Testing second-order perturbation theory for a linear rotor in an axial field

(a) A linear rotor has H = L² + V with V = 2 cos θ + (1/2) cos²θ, in units of its rotational constant. E₀ is its lowest energy. Let C be the energy through second order in P = V. First order is too high and the second-order term is negative, which suggests E₀ ≥ C. Prove or refute this.
(b) As in (a), with V = 3 cos θ + (1/2) cos²θ.

Bounds are rounded outwards (lower ones down, upper ones up), and in the proof C is rounded towards E₀. Gaps and percentages come from the rounded numbers as printed.

(a) The ground state has no node, so work among functions of θ alone. Here ∇²ψ = ψ″ + ψ′ cot θ, with weight sin θ. With c = cos θ ∈ [−1, 1], V = c²/2 + 2c.

Without P = c²/2 + 2c the state is φ = 1, at energy 0. Averaging over the normalized measure, ⟨cⁿ⁺²⟩/⟨cⁿ⟩ = (n + 1)/(n + 3) and odd moments vanish, so ⟨c²⟩ = 1/3 and ⟨c⁴⟩ = 1/5. Then the first order is ⟨c²/2 + 2c⟩ = 1/6. The correction gφ solves −∇²g = −c²/2 − 2c + 1/6, and matching powers gives g = −c²/12 − c. The second order is
  ⟨g(P − 1/6)⟩ = ⟨−c⁴/24 − 2c³/3 − 143c²/72 + c/6⟩ = −1/120 − 143/216 = −181/270
so C = 1/6 − 181/270 = −68/135 < −0.50370.

For real W(θ), integrating ‖ψ′ + Wψ‖² by parts gives H = A†A + U, with A = d/dθ + W and U = V + div W − W², where div W = W′ + W cot θ. As A†A ≥ 0, E₀ ≥ inf U, and a number lies under U if the difference can be written with no negative term. With W = (bc + a) sin θ, U = b²c⁴ + 2abc³ + (a² − b² + 3b + 1/2)c² + (−2ab + 2a + 2)c − a² − b, and inf U is largest near a = −0.779 and b = −0.224. For W = (−3c/16 − 3/4) sin θ,
  div W = −9c²/16 − 3c/2 + 3/16 and W² = −9c⁴/256 − 9c³/32 − 135c²/256 + 9c/32 + 9/16
  U = 9c⁴/256 + 9c³/32 + 119c²/256 + 7c/32 − 3/8
  U + 59/144 = (c + 1/3)²[(c + 1)(9c/256 + 57/256) + 17/256] + (1/384)(1 − c) ≥ 0
so E₀ ≥ −59/144 > −0.40973. That exceeds C, so the claim is true here.

Upper bound. The mean energy of any trial state is at least E₀. Take ψ = 1 − 3c/4, so that ψ′ = (3/4) sin θ. Averaging over the normalized measure, ⟨cⁿ⁺²⟩/⟨cⁿ⟩ = (n + 1)/(n + 3) and odd moments vanish, so ⟨c²⟩ = 1/3 and ⟨c⁴⟩ = 1/5. Then
  norm = ⟨9c²/16 − 3c/2 + 1⟩ = 3/16 + 1 = 19/16
  kinetic = ⟨−9c²/16 + 9/16⟩ = −3/16 + 9/16 = 3/8
  potential = ⟨9c⁴/32 + 3c³/8 − 5c²/2 + 2c⟩ = 9/160 − 5/6 = −373/480
and E₀ ≤ (3/8 − 373/480)/(19/16) = −193/570 < −0.33859.

A more flexible state does better. Take ψ = 1 − 5c/6 + c²/6, so that ψ′ = (5/6 − c/3) sin θ. With ⟨c⁶⟩ = 1/7 as well,
  norm = ⟨c⁴/36 − 5c³/18 + 37c²/36 − 5c/3 + 1⟩ = 1/180 + 37/108 + 1 = 182/135
  kinetic = ⟨−c⁴/9 + 5c³/9 − 7c²/12 − 5c/9 + 25/36⟩ = −1/45 − 7/36 + 25/36 = 43/90
  potential = ⟨c⁶/72 − c⁵/12 − c⁴/24 + 11c³/9 − 17c²/6 + 2c⟩ = 1/504 − 1/120 − 17/18 = −599/630
and E₀ ≤ (43/90 − 599/630)/(182/135) = −447/1274 < −0.35086.

So −0.40973 ≤ E₀ ≤ −0.35086, a gap of 5.1% of the zero-point energy (1.15). Numerically (uncertified) E₀ ≈ −0.350890. On the same scale the lower bound misses it by 5.1%, and the upper bounds −0.33859 and −0.35086 by 1.1% and 0.0026%. C ≈ −0.503704 lies below the numerical E₀ by 13% of that scale.

(b) With c = cos θ ∈ [−1, 1], V = c²/2 + 3c.

Without P = c²/2 + 3c the state is φ = 1, at energy 0. Averaging over the normalized measure, ⟨cⁿ⁺²⟩/⟨cⁿ⟩ = (n + 1)/(n + 3) and odd moments vanish, so ⟨c²⟩ = 1/3 and ⟨c⁴⟩ = 1/5. Then the first order is ⟨c²/2 + 3c⟩ = 1/6. The correction gφ solves −∇²g = −c²/2 − 3c + 1/6, and matching powers gives g = −c²/12 − 3c/2. The second order is
  ⟨g(P − 1/6)⟩ = ⟨−c⁴/24 − c³ − 323c²/72 + c/4⟩ = −1/120 − 323/216 = −203/135
so C = 1/6 − 203/135 = −361/270 < −1.3370.

With W = a sin θ, U = (a² + 1/2)c² + (2a + 3)c − a², and inf U is largest near a = −0.829. For W = −sin θ,
  div W = −2c and W² = 1 − c²
  U = 3c²/2 + c − 1
  U + 7/6 = 3c²/2 + c + 1/6 = (3/2)(c + 1/3)² ≥ 0
so E₀ ≥ −7/6 > −1.1667. That exceeds C, so the claim is true here.

Upper bound. Take ψ = 1 − c, so that ψ′ = sin θ. Averaging over the normalized measure, ⟨cⁿ⁺²⟩/⟨cⁿ⟩ = (n + 1)/(n + 3) and odd moments vanish, so ⟨c²⟩ = 1/3 and ⟨c⁴⟩ = 1/5. Then
  norm = ⟨c² − 2c + 1⟩ = 1/3 + 1 = 4/3
  kinetic = ⟨−c² + 1⟩ = −1/3 + 1 = 2/3
  potential = ⟨c⁴/2 + 2c³ − 11c²/2 + 3c⟩ = 1/10 − 11/6 = −26/15
and E₀ ≤ (2/3 − 26/15)/(4/3) = −4/5 = −0.8.

A more flexible state does better. Take ψ = 1 − 5c/4 + c²/2, so that ψ′ = (5/4 − c) sin θ. With ⟨c⁶⟩ = 1/7 as well,
  norm = ⟨c⁴/4 − 5c³/4 + 41c²/16 − 5c/2 + 1⟩ = 1/20 + 41/48 + 1 = 457/240
  kinetic = ⟨−c⁴ + 5c³/2 − 9c²/16 − 5c/2 + 25/16⟩ = −1/5 − 3/16 + 25/16 = 47/40
  potential = ⟨c⁶/8 + c⁵/8 − 79c⁴/32 + 103c³/16 − 7c² + 3c⟩ = 1/56 − 79/160 − 7/3 = −9439/3360
and E₀ ≤ (47/40 − 9439/3360)/(457/240) = −5491/6398 < −0.8582.

So −1.1667 ≤ E₀ ≤ −0.8582, a gap of 19% of the zero-point energy (1.64). Numerically (uncertified) E₀ ≈ −0.86025. On the same scale the lower bound misses it by 19%, and the upper bounds −0.8000 and −0.8582 by 3.7% and 0.13%. C ≈ −1.33704 lies below the numerical E₀ by 29% of that scale.